Temple's inequality by Wick ordering in two dimensions

(a) A particle in two dimensions has H = −∇² + V with V = x⁴/10 + x²y²/2 + y⁴/4 + x² + y² (ħ²/2m = 1). E₀ is its lowest energy. Enclose E₀ from the mean and variance of H in a Gaussian.
(b) As in (a), with V = x⁴/10 + x²y² + y⁴/4 + x² + y².
(c) As in (a), with V = x⁴/10 + 2x²y² + y⁴/4 + x² + y².

Bounds are rounded outwards (lower ones down, upper ones up), and energy variances are rounded up. Gaps and percentages come from the rounded numbers as printed.

(a) The ground state is unchanged by every reversal of coordinates that keeps V; let E₁ be the next such level. With V₀ = 16x²/9 + 16y²/9,
  V − V₀ = (1/10)(x² + 5y²/6 − 35/9)² + (13/72)(y² − 14/39)² + x²y²/3 − 539/351
V₀'s first such excited state is the one that grows as x² times its Gaussian, at 4/3 + 4/3 + 8/3 + 8/3 = 8, so E₁ ≥ 8 − 539/351 > 32/5 = ρ. If E₁ ≥ ρ, then (H − E₀)(H − ρ) ≥ 0, so a state of mean energy η < ρ and variance σ² gives Temple's bounds η − σ²/(ρ − η) ≤ E₀ ≤ η.

If a Gaussian φ² gives x the variance α, the Wick powers :x²: = x² − α, :x³: = x³ − 3αx and :x⁴: = x⁴ − 6αx² + 3α² are orthogonal, with ⟨(:xⁿ:)²⟩ = n!αⁿ. Mixed powers are their products. In them, the constant term of Hφ/φ is η and the rest gives σ².

Take φ = e^(−x²/2 − 3y²/4), with variances (1/2, 1/3). Then
  Hφ/φ = x⁴/10 + x²y²/2 + y⁴/4 − 5y²/4 + 5/2
    = (1/10):x⁴: + (1/2):x²y²: + (1/4):y⁴: + (7/15):x²: − (1/2):y²: + 93/40
  σ² = (1/10)²(3/2) + (1/2)²(1/9) + (1/4)²(8/27) + (7/15)²(1/2) + (1/2)²(2/9) ≤ 0.226
with 48% of that from :x²:. So η = 93/40 and E₀ ≥ 93/40 − 0.226/(32/5 − 93/40) = 73987/32600 > 2.2695.

Take φ = e^(−3x²/5 − 7y²/10), with variances (5/12, 5/14). Then
  Hφ/φ = x⁴/10 + x²y²/2 + y⁴/4 − 11x²/25 − 24y²/25 + 13/5
    = (1/10):x⁴: + (1/2):x²y²: + (1/4):y⁴: − (2/175):x²: − (907/4200):y²: + 54001/23520
  σ² = (1/10)²(625/864) + (1/2)²(625/7056) + (1/4)²(1875/4802) + (2/175)²(25/72) + (907/4200)²(25/98) ≤ 0.0658
with 37% of that from :y⁴:. So η = 54001/23520 and E₀ ≥ 54001/23520 − 0.0658/(32/5 − 54001/23520) > 2.2799.

So 2.2799 ≤ E₀ ≤ 2.2960, a gap of 0.70% of the zero-point energy. Numerically (uncertified) E₀ ≈ 2.28899. On the same scale the lower bounds 2.2695 and 2.2799 miss it by 0.85% and 0.40%, and the upper bounds 2.3250 and 2.2960 by 1.6% and 0.31%.

(b) With V₀ = 16x²/9 + 16y²/9,
  V − V₀ = (1/10)(x² + 5y²/4 − 35/9)² + (3/32)(y² − 8/27)² + 3x²y²/4 + y²/4 − 739/486
V₀'s first such excited state is the one that grows as x² times its Gaussian, at 4/3 + 4/3 + 8/3 + 8/3 = 8, so E₁ ≥ 8 − 739/486 > 32/5 = ρ.

Take φ = e^(−3x²/4 − 3y²/4), with variances (1/3, 1/3). Then
  Hφ/φ = x⁴/10 + x²y² + y⁴/4 − 5x²/4 − 5y²/4 + 3
    = (1/10):x⁴: + :x²y²: + (1/4):y⁴: − (43/60):x²: − (5/12):y²: + 431/180
  σ² = (1/10)²(8/27) + (4/81) + (1/4)²(8/27) + (43/60)²(2/9) + (5/12)²(2/9) ≤ 0.224
with 51% of that from :x²:. So η = 431/180 and E₀ ≥ 431/180 − 0.224/(32/5 − 431/180) > 2.338.

Take φ = e^(−5x²/8 − 3y²/4), with variances (2/5, 1/3). Then
  Hφ/φ = x⁴/10 + x²y² + y⁴/4 − 9x²/16 − 5y²/4 + 11/4
    = (1/10):x⁴: + :x²y²: + (1/4):y⁴: + (13/1200):x²: − (7/20):y²: + 2373/1000
  σ² = (1/10)²(384/625) + (16/225) + (1/4)²(8/27) + (13/1200)²(8/25) + (7/20)²(2/9) ≤ 0.124
with 57% of that from :x²y²:. So η = 2373/1000 and E₀ ≥ 2373/1000 − 0.124/(32/5 − 2373/1000) > 2.342.

So 2.342 ≤ E₀ ≤ 2.373, a gap of 1.3% of the zero-point energy. Numerically (uncertified) E₀ ≈ 2.3601. On the same scale the lower bounds 2.338 and 2.342 miss it by 0.94% and 0.77%, and the upper bounds 2.395 and 2.373 by 1.5% and 0.55%.

(c) With V₀ = 16x²/9 + 16y²/9,
  V − V₀ = (1/10)(x² + 5y²/4 − 35/9)² + (3/32)(y² − 8/27)² + 7x²y²/4 + y²/4 − 739/486
V₀'s first such excited state is the one that grows as x² times its Gaussian, at 4/3 + 4/3 + 8/3 + 8/3 = 8, so E₁ ≥ 8 − 739/486 > 32/5 = ρ.

Take φ = e^(−x²/2 − y²), with variances (1/2, 1/4). Then
  Hφ/φ = x⁴/10 + 2x²y² + y⁴/4 − 3y² + 3
    = (1/10):x⁴: + 2:x²y²: + (1/4):y⁴: + (4/5):x²: − (13/8):y²: + 839/320
  σ² = (1/10)²(3/2) + 2²(1/16) + (1/4)²(3/32) + (4/5)²(1/2) + (13/8)²(1/8) ≤ 0.921
with 36% of that from :y²:. So η = 839/320 and E₀ ≥ 839/320 − 0.921/(32/5 − 839/320) > 2.378.

Take φ = e^(−3x²/4 − 3y²/4), with variances (1/3, 1/3). Then
  Hφ/φ = x⁴/10 + 2x²y² + y⁴/4 − 5x²/4 − 5y²/4 + 3
    = (1/10):x⁴: + 2:x²y²: + (1/4):y⁴: − (23/60):x²: − (1/12):y²: + 451/180
  σ² = (1/10)²(8/27) + 2²(4/81) + (1/4)²(8/27) + (23/60)²(2/9) + (1/12)²(2/9) ≤ 0.254
with 78% of that from :x²y²:. So η = 451/180 and E₀ ≥ 451/180 − 0.254/(32/5 − 451/180) > 2.440.

So 2.440 ≤ E₀ ≤ 2.506, a gap of 2.7% of the zero-point energy. Numerically (uncertified) E₀ ≈ 2.4822. On the same scale the lower bounds 2.378 and 2.440 miss it by 4.2% and 1.7%, and the upper bounds 2.622 and 2.506 by 5.6% and 0.96%.